Closed walks for free fermions on a graph of ten sites and twelve bonds

Each site has one fermion mode, and the number of particles is free. Enclose the lowest eigenvalue E₀ of
  (a) H = (−c₁†c₂ − c₁†c₃ − c₂†c₄ − c₃†c₅ − c₃†c₆ − c₄†c₆ − c₅†c₇ − c₆†c₇ − c₆†c₈ − c₇†c₉ − c₈†c₁₀ − c₉†c₁₀ + h.c.)
  (b) H = (−c₁†c₂ − c₁†c₃ − c₂†c₄ + c₃†c₅ − c₃†c₆ + c₄†c₆ + c₅†c₇ − c₆†c₇ + c₆†c₈ − c₇†c₉ − c₈†c₁₀ − c₉†c₁₀ + h.c.) + 2c₁†c₁ + 2c₂†c₂ + c₃†c₃ + 2c₄†c₄ + 2c₅†c₅ + c₆†c₆ + c₇†c₇ + 2c₈†c₈ + 2c₉†c₉ + 2c₁₀†c₁₀

Bounds, including intermediate ones, are rounded outwards (lower ones down, upper ones up). Percentages come from the rounded numbers as printed.

(a) Let T be the one-particle matrix. Filling its negative levels gives E₀ = (tr T − S)/2, with S = tr |T|. S is bounded through the traces of powers of T, which are sums over closed walks. Here tr T = 0. Applied to each site's unit vector, T, T² and T³ give
  site 1 (and 9, in another order): (0, −1, −1, 0, 0, 0, 0, 0, 0, 0), (2, 0, 0, 1, 1, 1, 0, 0, 0, 0), (0, −3, −4, −1, 0, −1, −2, −1, 0, 0)
  site 2 (and 10): (−1, 0, 0, −1, 0, 0, 0, 0, 0, 0), (0, 2, 1, 0, 0, 1, 0, 0, 0, 0), (−3, 0, −1, −3, −1, −1, −1, −1, 0, 0)
  site 3 (and 7): (−1, 0, 0, 0, −1, −1, 0, 0, 0, 0), (0, 1, 3, 1, 0, 0, 2, 1, 0, 0), (−4, −1, 0, −1, −5, −7, 0, 0, −2, −1)
  site 4 (and 8): (0, −1, 0, 0, 0, −1, 0, 0, 0, 0), (1, 0, 1, 2, 0, 0, 1, 1, 0, 0), (−1, −3, −1, 0, −2, −5, 0, 0, −1, −1)
  site 5: (0, 0, −1, 0, 0, 0, −1, 0, 0, 0), (1, 0, 0, 0, 2, 2, 0, 0, 1, 0), (0, −1, −5, −2, 0, 0, −5, −2, 0, −1)
  site 6: (0, 0, −1, −1, 0, 0, −1, −1, 0, 0), (1, 1, 0, 0, 2, 4, 0, 0, 1, 1), (−1, −1, −7, −5, 0, 0, −7, −5, −1, −1)
Their squared norms add up to tr T² = 2·2 + 2·2 + 2·3 + 2·2 + 2 + 4 = 24, tr T⁴ = 2·7 + 2·6 + 2·16 + 2·8 + 10 + 24 = 108 and tr T⁶ = 2·32 + 2·23 + 2·97 + 2·42 + 60 + 152 = 600. By Hölder's inequality, √((tr T²)³/tr T⁴) ≤ S ≤ √(n tr T²) for n sites. That is √(24³/108) ≤ S ≤ √(10·24), or 11.3137 ≤ S ≤ 15.4920.

By the rows' sums of absolute values, every level has a size x between 0 and 4. Sum over the levels a polynomial that is nonnegative there, and whose only odd power is x:
  (2x − 3)²(4 − x)(x + 7) = −4x⁴ + 139x² − 363x + 252, so S ≤ (−4·108 + 139·24 + 252·10)/363 = 1808/121 ≤ 14.9422
  (2x² − 7x + 5)²(4x² + 28x + 59) = 16x⁶ − 272x⁴ + 2211x² − 3430x + 1475, so S ≤ (16·600 − 272·108 + 2211·24 + 1475·10)/3430 ≤ 14.0053
  x(x − 2)²(4 − x)(x² + 8x + 18) = −x⁶ + 26x⁴ − 232x² + 288x, so S ≥ (600 − 26·108 + 232·24)/288 = 35/3 ≥ 11.6666
Finally, E₀ = −S/2.

Hence −7.0027 ≤ E₀ ≤ −5.8333, a gap of 20% of the upper bound's depth below the spectrum's mean (at 0). Numerically (uncertified) E₀ ≈ −6.8114, so the upper bound has 84% of the slack.

(b) Here tr T = 17. Applied to each site's unit vector, T, T² and T³ give
  site 1 (and 9): (2, −1, −1, 0, 0, 0, 0, 0, 0, 0), (6, −4, −3, 1, −1, 1, 0, 0, 0, 0), (19, −15, −11, 7, −5, 5, −2, 1, 0, 0)
  site 2 (and 10): (−1, 2, 0, −1, 0, 0, 0, 0, 0, 0), (−4, 6, 1, −4, 0, −1, 0, 0, 0, 0), (−15, 20, 6, −15, 1, −6, 1, −1, 0, 0)
  site 3 (and 7): (−1, 0, 1, 0, 1, −1, 0, 0, 0, 0), (−3, 1, 4, −1, 3, −2, 2, −1, 0, 0), (−11, 6, 12, −5, 12, −10, 7, −4, −2, 1)
  site 4 (and 8): (0, −1, 0, 2, 0, 1, 0, 0, 0, 0), (1, −4, −1, 6, 0, 3, −1, 1, 0, 0), (7, −15, −5, 19, −2, 12, −4, 5, 1, −1)
  site 5: (0, 0, 1, 0, 2, 0, 1, 0, 0, 0), (−1, 0, 3, 0, 6, −2, 3, 0, −1, 0), (−5, 1, 12, −2, 18, −8, 12, −2, −5, 1)
  site 6: (0, 0, −1, 1, 0, 1, −1, 1, 0, 0), (1, −1, −2, 3, −2, 5, −2, 3, 1, −1), (5, −6, −10, 12, −8, 15, −10, 12, 5, −6)
So tr T² = 2·6 + 2·6 + 2·4 + 2·6 + 6 + 5 = 55, tr T⁴ = 2·64 + 2·70 + 2·45 + 2·65 + 60 + 59 = 607 and tr T⁶ = 2·811 + 2·925 + 2·640 + 2·851 + 736 + 899 = 8089. By Hölder's inequality, √(55³/607) ≤ S ≤ √(10·55), or 16.5557 ≤ S ≤ 23.4521.

Now x ≤ 5:
  (x − 2)²(5 − x)(x + 9) = −x⁴ + 57x² − 196x + 180, so S ≤ (−607 + 57·55 + 180·10)/196 = 1082/49 ≤ 22.0817
  (x² − 5x + 5)²(x² + 10x + 30) = x⁶ − 35x⁴ + 575x² − 1250x + 750, so S ≤ (8089 − 35·607 + 575·55 + 750·10)/1250 = 20.7752
  x(x − 3)²(5 − x)(11x² + 121x + 384) = −11x⁶ + 518x⁴ − 9531x² + 17280x, so S ≥ (11·8089 − 518·607 + 9531·55)/17280 ≥ 17.2892
Finally, E₀ = (17 − S)/2.

Hence −1.8876 ≤ E₀ ≤ −0.1446, a gap of 20% of the upper bound's depth below the spectrum's mean (at 17/2). Numerically E₀ ≈ −1.2045, so the upper bound has 61% of the slack.